The low levels of He₅H¹⁰⁺ as a pentagonal pyramid

Nuclei 1–5 (charge 2) are at height z = 0, 1.02 from the z axis, at azimuths 0°, 72°, …, 288°; nucleus 6 (charge 1) is at (0,0,0.72). They are held fixed. An electron in ℝ³, at distances r₁, …, r₆ from them, has H = −½Δ − 2/r₁ − … − 2/r₅ − 1/r₆ in atomic units. Which levels lie below −5.445, and in what order?

Bounds are rounded outwards (lower ones down, upper ones up). Gaps come from the printed bounds.

The point group C₅v makes the sites within {1–5} equivalent. Its 4 symmetry sectors are named here by a function that belongs to each, about the centroid, (s) being the invariant one and φ the azimuth; (x,y) and (xy) are 2-fold. The second level of (s) is called 2(s). One s orbital on each of the 6 sites spans 2×(s), (x,y) and (xy), and the 18 p orbitals span 3×(s), 4×(x,y), 3×(xy) and (sin 5φ).

The table gives the distances Rᵢⱼ and, from their unrounded values, the potential of the other charges Zⱼ and ⟨H⟩ (rounded up) in each nucleus's own 1s orbital.
site | to 1 | to 2 | to 3 | to 4 | to 5 | to 6 | Σ Zⱼ/Rᵢⱼ | 1s energy
1 | 0 | 1.20 | 1.94 | 1.94 | 1.20 | 1.25 | 6.20 | −8.08
6 | 1.25 | 1.25 | 1.25 | 1.25 | 1.25 | 0 | 8.01 | −7.02

By Birman–Schwinger, the levels below −(3.3)²/2 are as many as the eigenvalues above 3.3 of Σ ZᵢPᵢₙ/n, where Zᵢ is site i's charge and Pᵢₙ projects on its shell n of Sturmians (hydrogen orbitals with exponent 3.3) in the inner product of −½Δ + 5.445. Past shell N, replacing 1/n by 0 can only lower that count, and by 1/(N+1) only raise it. The larger count is finite once 11/(N+1) < 3.3, from N = 3 on. Interval arithmetic gives these numbers of levels in each sector, and of states in all:
N | (s) | (x,y) | (xy) | others | states | time
2 | ≥1 | ≥0 | ≥0 | ≥0 | ≥1 | 4 ms
3 | 1–4 | 1–3 | 0–2 | 0 | 3–14 | 10 ms
4 | 2–3 | 1 | 0–1 | 0 | 4–7 | 10 ms
6 | 3 | 1 | 1 | 0 | 7 | 30 ms
So exactly 7 states, not counting spin, lie below −5.445.

Moving the exponent from 3.3 until a count changes encloses each level E.
level | N=4 (40 ms) | N=8 (0.2 s) | N=13 (1.6 s) | functions | last gap/(−E)
1(s) | [−9.76, −8.95] | [−9.547, −9.482] | [−9.529, −9.513] | 588 | 0.2%
2(s) | [−6.81, −5.92] | [−6.609, −6.574] | [−6.5976, −6.5890] | 588 | 0.1%
3(s) | [−6.06, −4.39] | [−5.721, −5.655] | [−5.703, −5.689] | 588 | 0.2%
1(x,y) | [−8.67, −6.92] | [−8.23, −8.10] | [−8.190, −8.159] | 983 | 0.4%
1(xy) | [−7.54, −4.34] | [−6.64, −6.42] | [−6.576, −6.522] | 977 | 0.8%
Of 7 pairs of levels in different sectors, these columns order 4, 6 and 7. N = 13 proves 1(s) < 1(x,y) < 2(s) < 1(xy) < 3(s).

The first excitation, to 1(x,y), costs between 1.32 and 1.37.

With all lengths times 2, N = 13 gives 1(s) in [−5.467, −5.396], 1(x,y) in [−5.26, −5.15], 2(s) in [−4.409, −4.359], 1(xy) in [−5.01, −4.85] and 3(s) in [−3.895, −3.873]. So on the way 2(s) crosses 1(xy).